Gap of a frustration-free condensate with 4 modes

N bosons with annihilators a, b, c, d have the Hamiltonian H/N, where H = B₁†B₁ + B₂†B₂ + 2B₃†B₃ + B₄†B₄ + B₅†B₅ + B₆†B₆ + B₇†B₇ and
B₁ = a² − 2ac
B₂ = ab − 2ac
B₃ = ac − bc
B₄ = ad − bc
B₅ = b² − 2bd
B₆ = b² − 4c²
B₇ = cd − d²
Bound the least nonzero level Δ as N → ∞.

All bounds are rounded outwards (lower ones down, upper ones up). The percentage width comes from the printed bounds.

H is a sum of positive terms hᵢⱼ, one for each pair of particles. On monomials in the creation operators it acts by differentiation, and is an integer matrix. Two particles: H = [[2,0,−2,0,0], [0,1,−2,0,0], [−4,−2,10,0,−2], [0,0,0,1,−1], [0,0,−2,−1,3]] on a²,ab,ac,ad,bc; H = [[4,−2,−8], [−4,4,0], [−8,0,32]] on b²,bd,c²; H = [[1,−2], [−1,2]] on cd,d². So a pair term has norm at most 34.143.

Upper bounds. A condensate φ on which every B vanishes has zero energy. Move one boson to an eigenvector of the weighted sum of ∇B∇Bᵀ/|φ|². That state is an eigenstate of H/N up to an error of order 1/√N, so each nonzero eigenvalue x is at least Δ. For example, by amplitudes a:b:c:d,
2:2:1:1 has [[7,−3,−10,2], [−3,27,−38,−10], [−10,−38,101,−5], [2,−10,−5,21]]/10, x(25x³ − 390x² + 1194x − 773) = 0, so Δ ≤ 0.8930.

Lower bounds. H² sums products of pair terms that coincide (≥ 0), share one particle (T) or are disjoint (R ≥ 0). If T + tR ≥ κH for n particles and some fixed t, averaging over the n-subsets of N particles gives T + tR(n − 3)/(N − 3) ≥ κH(N − 2)/(n − 2). For large N the left side is at most H², so Δ ≥ κ/(n − 2).

Lower bounds on Δ as n grows. Knabe's version uses only the n-particle gap ε and the pair term's norm, and the other columns are κ/(n − 2):
n | largest matrix | gap ε of H ≥ | Knabe (ε − 34.143)/(n − 2) | t = 0 | t = 1 | t = 100 | seconds
3 | 20 | 0.5843 | none | fails (≈ −10) | fails (≈ −10) | fails (≈ −10) | 0.02
4 | 35 | 1.695 | none | fails (≈ −6.1) | fails (≈ −5.1) | 0.338 | 0.03
5 | 56 | 2.923 | none | fails (≈ −4.3) | fails (≈ −2.9) | 0.832 | 0.04
7 | 120 | 4.946 | none | fails (≈ −2.5) | fails (≈ −0.45) | 0.870 | 0.07
10 | 286 | 7.685 | none | fails (≈ −1.2) | 0.331 | 0.880 | 0.4

So 0.880 ≤ Δ ≤ 0.8930, a width of 1.5% of the upper bound. A worst state (uncertified) at n = 10, t = 100 has mean composition 41:38:9:12%, against 40:40:10:10% for the best condensate above.